Moment hierarchy for the mixed-field Ising antiferromagnet on a bond-depleted checkerboard lattice, J = (1, 1), g = 0.8, h = 0.6

Spins 1/2 with Pauli matrices X, Y, Z sit on an infinite checkerboard lattice with 1/2 of its bonds removed. Its 2D cell has four sites (A1, A2, B1, B2), and B1(−1,−1) is B1 shifted by (−1,−1) cells. Each cell's six bonds form two symmetry classes:
class 1, J₁ = 1: A1–B1, A1–B1(−1,−1), A2–B2, A2–B2(1,−1) (making chains)
class 2, J₂ = 1: A1–A2, A1–A2(0,1) (making chains)
H = Σ J ZᵢZⱼ − h Σ Xᵢ − g Σ Zᵢ counts each bond once, with g = 0.8 and h = 0.6. Bound the ground-state energy per site, e.

Bounds and proved ranges are rounded outwards (lower ends down, upper ends up). Gaps and percentages come from the printed numbers.

Let z₁, z₂ be the means of ⟨ZZ⟩ over each class, x(A), x(B) those of ⟨X⟩ over each letter's sites and m(A), m(B) those of ⟨Z⟩ over each letter's sites. Then e = z₁ + 0.5 z₂ − 0.3 x(A) − 0.3 x(B) − 0.4 m(A) − 0.4 m(B). Squares give a first bound. Products are symmetrized, so that anticommuting strings cancel, and a string outside H is bounded by ±1.
Call A1 site 0 and B1, B1(−1,−1), A2, A2(0,1) sites 1 to 4, with T₁ = Z₀Z₁+Z₀Z₂, T₂ = Z₀Z₃+Z₀Z₄, T₃ = X₀ and T₄ = Z₀. For V = −2.7 − 0.4 T₁ − 0.8 T₂ + T₃ + 0.4 T₄,
  0 ≤ V² = 7.29 + 2.16 T₁ + 4.32 T₂ − 5.4 T₃ − 2.16 T₄ + 0.16 T₁² + 0.64 T₁T₂ − 0.8 T₁T₃ − 0.32 T₁T₄ + 0.64 T₂² − 1.6 T₂T₃ − 0.64 T₂T₄ + T₃² + 0.8 T₃T₄ + 0.16 T₄².
On average T₁ = 2z₁, T₂ = 2z₂, T₃ = x(A), T₄ = m(A), T₁² ≤ 4, T₁T₂ ≤ 4, T₁T₃ = 0, T₁T₄ = 2m(B), T₂² ≤ 4, T₂T₃ = 0, T₂T₄ = 2m(A), T₃² = 1, T₃T₄ = 0 and T₄² = 1, so 4.32 z₁ + 8.64 z₂ − 5.4 x(A) − 3.44 m(A) − 0.64 m(B) ≥ −14.21.
Call B1 site 0 and A1, A1(1,1) sites 1 to 2, with T₁ = Z₀Z₁+Z₀Z₂, T₂ = X₀ and T₃ = Z₀. For V = 2.3 + T₁ − 0.8 T₂ − 0.8 T₃,
  0 ≤ V² = 5.29 + 4.6 T₁ − 3.68 T₂ − 3.68 T₃ + T₁² − 1.6 T₁T₂ − 1.6 T₁T₃ + 0.64 T₂² + 1.28 T₂T₃ + 0.64 T₃².
On average T₁ = 2z₁, T₂ = x(B), T₃ = m(B), T₁² ≤ 4, T₁T₂ = 0, T₁T₃ = 2m(A), T₂² = 1, T₂T₃ = 0 and T₃² = 1, so 9.2 z₁ − 3.68 x(B) − 3.2 m(A) − 3.68 m(B) ≥ −10.57.
Multiplying by 1/18 and 0.08152 and adding gives e ≥ −1.65112 + R, with the remainder R = 0.01002 z₁ + 0.02 z₂ − 0.000007 x(B) + 0.05198 m(A) − 0.06446 m(B) (rounded away from zero). Since z₁ ≥ −1, z₂ ≥ −1, x(B) ≤ 1, m(A) ≥ −1 and m(B) ≤ 1, R ≥ −0.14647. So e ≥ −1.7976.

Any state bounds e from above. These repeat a unit along the given cell vectors, perhaps with commuting or disjoint gates on top, so that interval arithmetic can evaluate them on the infinite lattice.
optimized unit | repeated by | e ≤
four unentangled spins | (1,0) (0,1) | −1.5752
four spins with 6 commuting gates exp(−iθSᶻSᶻ), one a bond, in local axes | (1,0) (0,1) | −1.5756
one 16-site cluster | (2,0) (1,−2) | −1.5755
one 16-site cluster joined by four 4-site gates | (2,1) (0,2) | −1.5756

The matrix ⟨P†Q⟩ over any list of operators is positive semidefinite in every state. A ground state averaged over symmetries keeps its energy, so entries can be equated under translations and 4 point operations, and many vanish or coincide by spin symmetries and time reversal. Optimizing over the remaining entries, or moments, is a semidefinite program, whose dual certificate is verified in interval arithmetic. Lists are centred on A1 and B1, with 1 included, and reach is the sum of an operator's sites' distances from the centre, in bonds. For example, with A1, B1, A2, B1(−1,−1) as sites 0 to 3, the matrix's real part includes
P \ Q | Z₀ | Z₁ | Z₂ | Z₃ | iY₀
Z₀ | 1 | z₁ | z₂ | z₁ | x(A)
Z₁ | z₁ | 1 | ⟨Z₁Z₂⟩ | ⟨Z₁Z₃⟩ | 0
Z₂ | z₂ | ⟨Z₁Z₂⟩ | 1 | ⟨Z₂Z₃⟩ | 0
Z₃ | z₁ | ⟨Z₁Z₃⟩ | ⟨Z₂Z₃⟩ | 1 | 0
iY₀ | x(A) | 0 | 0 | 0 | 1

rung | operators added (how many at each centre) | moments | e ≥ | relative gap to −1.5756 | seconds
1 | X, Y, Z to reach 1 (15+9); H's own bond strings to reach 1 (4+2) | 47 | −1.5934 | 1.1% | <0.1
2 | X, Y, Z to reach 3 (87+69); H's own bond strings to reach 3 (12+8) | 593 | −1.5842 | 0.55% | 0.4
3 | other Pauli strings on bonds to reach 1 (32+16) | 1251 | −1.5764 | 0.051% | 1
4 | H's own bond strings to reach 9 (104+94); other Pauli strings on bonds to reach 3 (96+64) | 4374 | −1.5759 | 0.019% | 27

Starting from rung 3's −1.5764, each group of operators is either dropped or extended by one shell, and the extensions' gains were used to choose rung 4:
operators | e ≥ if dropped | next reach (how many) | moments | e ≥ if extended
X, Y, Z | −1.5791 | 4 (165+135) | 2200 | −1.5763
H's own bond strings | −1.5765 | 5 (28+22) | 1572 | −1.5761
other Pauli strings on bonds | −1.5842 | 3 (96+64) | 2667 | −1.5759

Rung 4 raises the −1.7976 worked out above to −1.5759, with a separate certificate that isn't printed. So −1.5759 ≤ e ≤ −1.5756. Diagonalizing 16 sites with periods (2,0) (0,2) gives an uncertified −1.5756. Minimizing and maximizing a mean under rung 3 and e ≤ −1.5756 bounds it too.
symmetry-averaged mean | rung 4, uncertified | best trial state | proved range
z₁ | −0.921 | −0.921 | −0.937 to −0.902
z₂ | −0.972 | −0.973 | −0.981 to −0.959
x(A) | 0.164 | 0.162 | not run
x(B) | 0.335 | 0.334 | not run
m(A) | 0.005 | 0.004 | not run
m(B) | 0.043 | 0.043 | 0.028 to 0.062
ZZ on A1–B2 (2 steps) | 0.920 | not run | 0.900 to 0.936
ZZ on A1–A1(0,1) (2 steps) | 0.972 | not run | 0.958 to 0.981
ZZ on A1–B1(−1,0) (3 steps) | −0.920 | not run | −0.936 to −0.898
ZZ on A1–A2(1,0) (3 steps) | −0.972 | not run | not run
ZZ on A1–A1(1,0) (4 steps) | 0.972 | not run | not run

At other values of g, rung 3 and a state with commuting gates, its repeating unit and angles chosen afresh for each row, give these bounds, beside some of the rung's uncertified means:
g | e ≥ | e ≤ | relative gap | m(A) | m(B) | ZZ on A1–B2
0.2 | −1.5683 | −1.5676 | 0.045% | 0.001 | 0.01 | 0.94
0.4 | −1.5698 | −1.5691 | 0.045% | 0.002 | 0.02 | 0.94
0.6 | −1.5724 | −1.5716 | 0.051% | 0.003 | 0.03 | 0.93
1 | −1.5823 | −1.5814 | 0.057% | 0.01 | 0.07 | 0.90
1.2 | −1.5910 | −1.5899 | 0.069% | 0.01 | 0.10 | 0.87
1.6 | −1.6235 | −1.6219 | 0.099% | 0.01 | 0.23 | 0.74